Two spin-½ fermions in a row of four wells, in one dimension

Two spin-½ fermions (ħ = m = 1) move in the continuum on the whole line, in the potential v(x) = −3/cosh²(x + 3.5) − 4/cosh²(x + 1) − 3/cosh²(x − 1.5) − 3/cosh²(x − 3.5). They have the softened dipolar repulsion w(r) = 0.5/(r² + 0.5625)^(3/2). E is the lowest singlet, and E′ the lowest triplet.

Bounds, including those on v, orbital energies and Onsager's cost, are rounded outwards (lower ones down, upper ones up). Gaps come from the printed numbers.

Cutting the line at ±7 with Neumann conditions can only lower E, and v ≥ −0.012 outside. With one or two particles out there, their repulsion dropped and the rest bounded as below, the energy is at least −3.103 − 0.012 = −3.115 or −2 × 0.012 = −0.024. So a lower bound for |x| < 7 holds on the whole line, up to −3.115.

Inside the cuts, orbitals 1 to 5 have energies of at least −3.103, −2.693, −2.230, −2.104, −1.383. Dropping w gives E ≥ −2 × 3.103 = −6.206.

Onsager: w is positive definite, so the two particles with countercharges 0.1, 0.8, 0.3 and 0.2 at −3.5, −1, 1.5 and 3.5 have energy ≥ 0, self-terms included. In place of their repulsion, v gains 0.1w(|x + 3.5|) + 0.8w(|x + 1|) + 0.3w(|x − 1.5|) + 0.2w(|x − 3.5|), at a cost of ½(2 + 0.1² + 0.8² + 0.3² + 0.2²)w(0) + 0.06w(2) + 0.32w(2.5) + 0.16w(4.5) + 0.03w(5) + 0.02w(7) ≤ 1.661. The new levels inside the cuts give E ≥ −2 × 2.539 − 1.661 = −6.739, worse than dropping w.

A preliminary trial state gives E ≤ −5.8. Bazley's inequality w ≥ P[P(w + c)⁻¹P]⁻¹P − c holds for any projection P and shift c > 0. If P keeps the orbital products with energy under the cutoff −5.8 + c, all others stay at or above −5.8, and a finite matrix gives the bound. For the orbitals (1,1) alone, ⟨w⟩ ≈ 0.603 would become 1/1.398 − 0.3 ≈ 0.415 at c = 0.3. The cutoff −5.5 keeps (1,1) and (1,2), where 1/(w + 0.3) ≈ [[1.398, −0.315], [−0.315, 2.938]]. From unrounded entries and orbital energies, H becomes [[−5.7715, 0.0787], [0.0787, −5.7457]], which gives −5.839. The best trial state's main configurations in the first eight orbitals have these uncertified weights.
orbitals | energy | in that matrix's lowest state | in the best trial state
(1,2) | −3.103 − 2.693 = −5.796 | 0.4191 | 0.6523
(1,1) | −2 × 3.103 = −6.206 | 0.5809 | 0.3285
(1,3) | −3.103 − 2.230 = −5.333 | left out | 0.0079
(2,2) | −2 × 2.693 = −5.386 | left out | 0.0074
(2,4) | −2.693 − 2.104 = −4.797 | left out | 0.0010
(1,4) | −3.103 − 2.104 = −5.207 | left out | 0.0007
(5,5) | −2 × 1.383 = −2.766 | left out | 0.0003
all others | – | under 0.0005 | 0.0019

Rayleigh–Ritz with walls at ±7 gives upper bounds, and gaps are relative to w's effect, 0.400.
c | cutoff | Neumann states | lower | upper | gap | time
0.3 | −5.5 | 2 | −5.839 | −5.786 | 13% | 20 ms
0.7 | −5.1 | 5 | −5.820 | −5.799 | 5.3% | 20 ms
2 | −3.8 | 13 | −5.8090 | −5.8030 | 1.5% | 30 ms
5 | −0.8 | 52 | −5.80663 | −5.80572 | 0.23% | 30 ms
10 | 4.2 | 138 | −5.80635 | −5.80620 | 0.038% | 40 ms
30 | 24.2 | 464 | −5.8063088 | −5.8063035 | 0.0013% | 0.19 s
So −5.8063088 ≤ E ≤ −5.8063035. The trial state has ⟨w⟩ ≈ 0.110 and largest natural occupations 1.646, 0.352, 0.002, under 0.001, with 0.05, 1.08, 0.57 and 0.30 particles nearest to x = −3.5, −1, 1.5 and 3.5.

The same method encloses the other state.
state | bound without w (inside the cuts) | main orbitals and weight | lower | upper | minus E
lowest triplet | −5.796 | (1,2), over 99% | −5.767132 | −5.767114 | [0.0391715, 0.0391948]

Other repulsions give:
w | E | E′ − E
0.05/(r² + 0.5625)^(3/2) | [−6.14518, −6.14517] | [0.35355, 0.35357]
0.125/(r² + 0.5625)^(3/2) | [−6.05998, −6.05997] | [0.27264, 0.27267]
0.25/(r² + 0.5625)^(3/2) | [−5.93455, −5.93453] | [0.15416, 0.15420]
0.75/(r² + 0.5625)^(3/2) | [−5.77224, −5.77223] | [0.01754, 0.01757]